Anharmonic zero-point energy of singlet SiF₂

In dimensionless normal coordinates q ∈ ℝ³, without rotational and Coriolis terms, model singlet SiF₂ by H = Σωᵢ(pᵢ² + qᵢ²)/2 + V₃ + V₄ + 0.008Σqᵢ⁶, with pᵢ = −i∂ᵢ. In cm⁻¹, ω₁ = 851 (Si–F stretch), ω₂ = 838 (Si–F stretch) and ω₃ = 335 (bend), and

V₃ = −110q₁²q₂ − 29q₂³ − 20q₂²q₃ + 8.5q₂q₃² − 9.4q₃³,
V₄ = 2q₁⁴ + 12q₁²q₂² − 4.1q₁²q₃² + 1.2q₂⁴ − 2.4q₂²q₃² + 0.51q₃⁴.

These are the leading terms, rounded, of a fit to B3LYP/def2-TZVPP gradients, and the sextic wall is added by hand. Bound the lowest eigenvalue E. All claims are about this model, not about experiment.

Bounds, including any figure marked "at least", are rounded outwards (lower ones down, upper ones up), and the threshold for t is rounded up. Widths and percentages come from the printed numbers.

The wall is needed. Without it, the potential along q = t(0, 1, 1) is 586.5t² − 49.9t³ − 0.69t⁴, negative beyond t = 10.3, so a wave packet moved out there has arbitrarily low energy.

The harmonic ground state has energy 1012, plus ¾(2 + 1.2 + 0.51) + ¼(12 − 4.1 − 2.4) = 4.1575 from V₄ and 0.045 from the wall. So E ≤ 1016.2025. At second order, V₃'s mean slopes lower this by 94.25²/1676 + 24.1²/670 = 6.167, and its three-quantum states by 1.569 (1.191 from q₁²q₂). The result, 1008.467, is no bound.

For polynomials Wᵢ(q), ‖(∂ᵢ + Wᵢ)ψ‖² ≥ 0 says that pᵢ² ≥ ∂ᵢWᵢ − Wᵢ². So E ≥ L if the potential plus Σωᵢ(∂ᵢWᵢ − Wᵢ²)/2 − L is a sum of squares. A semidefinite program finds W and Gram matrices of sizes 13 and 7, which are then made exact and checked. The slack is the distance from L to the best upper bound, 1008.55, relative to the 7.65 by which the harmonic state lies above that.

terms in Wᵢ | coefficients | L | slack | time
linear | 7 | 674.0 | 4370% | 100 ms
linear, and qᵢ², qᵢ³ | 12 | 898.1 | 1440% | 100 ms
any quadratic (without qᵢ³) | 17 | 976.5 | 419% | 100 ms
cubic in qᵢ and one other mode | 30 | 1007.3 | 16% | 80 ms
any cubic | 33 | 1007.3 | 16% | 100 ms

Ritz's method gives E ≤ 1010.08 with up to 2 quanta (10 states), 1008.56 with up to 4 quanta (35 states) and 1008.55 with up to 6 quanta (84 states). Up to 14 quanta change none of these digits.

The last certificate's largest terms are

W₁ ≈ 0.999q₁ − 0.089q₁q₂ + 0.007q₁q₃ + 0.002q₁q₂² − 0.002q₁q₃²
W₂ ≈ 0.999q₂ − 0.078 − 0.04q₁² − 0.034q₂² − 0.013q₂q₃
W₃ ≈ 0.997q₃ − 0.036 − 0.028q₃² − 0.027q₂² − 0.019q₁²

To first order, −110q₁²q₂ calls for 2·(−110)/2540 = −0.087 as the coefficient of q₁q₂ in W₁; the optimum has −0.089. The dual program is a relaxation: it minimizes the energy over moments of q that obey just these inequalities. The next table gives the fall in L when one Wᵢ alone is kept linear, and uncertified moments for linear W / cubic W / the best Ritz state.

mode | loss | ⟨q⟩ | ⟨q²⟩ | ⟨q⁴⟩
1 (851) | 100 | 0 | 0.738 / 0.506 / 0.505 | 49.07 / 0.55 / 0.77
2 (838) | 87 | 0.042 / 0.113 / 0.112 | 0.732 / 0.519 / 0.517 | 30.33 / 0.63 / 0.81
3 (335) | 16 | 0.152 / 0.074 / 0.074 | 1.618 / 0.511 / 0.511 | 142.10 / 0.78 / 0.79

Of the first row's slack, the second row (one-mode terms) removes 67%, and the fourth (those and pairs of modes) 99.63%. For this model of singlet SiF₂, 1007.3 ≤ E ≤ 1008.55, a width of 0.12% of E. The harmonic value 1012 is too high by at least 3.4, and the second-order one is not excluded. With the wall raised from 0.008, the same methods give [1007.88, 1008.65] (width 0.77) at 0.024 and [1008.47, 1008.99] (width 0.52) at 0.08.

Gaps and ratios use the printed bounds unless stated. Intermediate decimals and uncertified values are each rounded from full precision, but the second-order result uses the printed terms. The final lower bound is the row 'any cubic', and needs its whole certificate, not just the terms printed.